Random isotopes in a harmonic ABB chain: the zero-point energy

Atoms of mass 1 (A) and 4 (B) on the infinite ABB chain (the pattern A, B, B repeats) have one displacement x each. An A site (1/3 of all) has 2 AB bonds, and a B site has 1 AB bond and 1 BB bond. A bond costs ½K(x_i − x_j)², with K = 1 (AB) and 1 (BB). Independently, with probability 1/4, each atom has its mass multiplied by 9.
Bound the quantum ground-state energy per atom, e, with ħ = 1.

Bounds and ranges, including those in percent, are rounded outwards (lower ends down, upper ends up). Gaps and other percentages come from the printed bounds.

Let ξ = 1 or 1/9 be the factor on an atom's inverse mass, so that ξ_k = ⟨ξᵏ⟩ = 7/9, 61/81, 547/729, 4921/6561. With D the force-constant matrix in mass-weighted coordinates, e = ½ tr √D per atom. This is 0.42890 to 0.42894 if every ξ = 1, and 0.14296 to 0.14298 if every ξ = 1/9. It is jointly concave in the ξ's and, as a trace norm, jointly convex in their square roots. By Jensen's inequality, the uniform crystal with ξ = 7/9 gives e ≤ 0.3783, and that with ξ = 25/36 = ⟨√ξ⟩² gives e ≥ 0.3574. The latter is also the energy of two pure domains, up to rounding.

At most μ₀ = 1 mode per atom can have ω > 0. The moments μ_k = tr Dᵏ per atom are sums over closed walks on the atoms. Staying has the weight 2/m on A and 2/m on B, and stepping along a bond −K/m. Using one atom j times brings a factor ξ_j:
μ₁ = ξ₁ = 7/9
μ₂ = (3/2)ξ₂ + (3/8)ξ₁² = 293/216
μ₃ = (11/4)ξ₃ + (21/16)ξ₁ξ₂ = 33035/11664
μ₄ = (43/8)ξ₄ + (23/8)ξ₁ξ₃ + (99/128)ξ₂² + (1/8)ξ₁²ξ₂ ≈ 6.204898

Now 2e sums ω over the modes, and μ_k sums ω²ᵏ. By Hölder's inequality, e ≤ ½√(μ₀μ₁) ≤ 0.4410 and e ≥ ½√(μ₁³/μ₂) ≥ 0.2944. Polynomials that are nonnegative for ω ≥ 0 and have no odd power beyond ω, summed over the modes, do better:
(ω − 0.5)²(ω − 1.5)²(ω² + 4ω + 4.75) = ω⁶ − 5.75ω⁴ + 14.6875ω² − 12ω + 2.671875 ≥ 0, so 24e ≤ 2.671875μ₀ + 14.6875μ₁ − 5.75μ₂ + μ₃, or e ≤ 0.3804.
ω(ω − 1)²(ω − 1.5)²(124ω³ + 620ω² + 1111ω + 750) = 124ω⁸ − 842ω⁶ + 2155.75ω⁴ − 3125.25ω² + 1687.5ω ≥ 0, so 3375e ≥ 3125.25μ₁ − 2155.75μ₂ + 842μ₃ − 124μ₄, or e ≥ 0.3323.

Such polynomials with n double roots need the moments up to μ_2n, and the best roots are Gauss nodes. The moments are exact, from an expansion in the fluctuations of ξ with the listed number of terms.
n | μ_2n/μ_(2n−1) | terms | e ≥ | e ≤ | gap/upper bound | seconds from n − 1 to n
2 | 2.19 | 48 | 0.342 | 0.380 | 10% | 0.003
3 | 2.23 | 128 | 0.3485 | 0.3683 | 5.4% | 0.003
4 | 2.24 | 312 | 0.3535 | 0.3660 | 3.4% | 0.004
5 | 2.24 | 712 | 0.3560 | 0.3637 | 2.1% | 0.006
6 | 2.25 | 1568 | 0.3569 | 0.3631 | 1.7% | 0.009
8 | 2.26 | 7072 | 0.3584 | 0.3620 | 0.99% | 0.03
10 | 2.26 | 30208 | 0.35940 | 0.36156 | 0.60% | 0.1
12 | 2.27 | 125312 | 0.35979 | 0.36135 | 0.43% | 0.3
14 | 2.27 | 511488 | 0.36001 | 0.36121 | 0.33% | 1
16 | 2.27 | 2068992 | 0.36020 | 0.36109 | 0.25% | 10
In all, 0.36020 ≤ e ≤ 0.36109.

The random mixture lies 0.7% to 1.1% above two pure domains, so zero-point motion strictly favours demixing. At other probabilities, with n = 15:
probability | μ₁ | μ₂ | e ≥ | e ≤ | excess over domains
0.1 | 41/45 | 8981/5400 | 0.40151 | 0.40230 | 0.2% to 0.5%
0.5 | 5/9 | 0.875 | 0.28929 | 0.29058 | 1.1% to 1.7%
0.75 | 1/3 | 31/72 | 0.21646 | 0.21793 | 0.9% to 1.7%
0.9 | 0.2 | 109/600 | 0.17199 | 0.17340 | 0.2% to 1.1%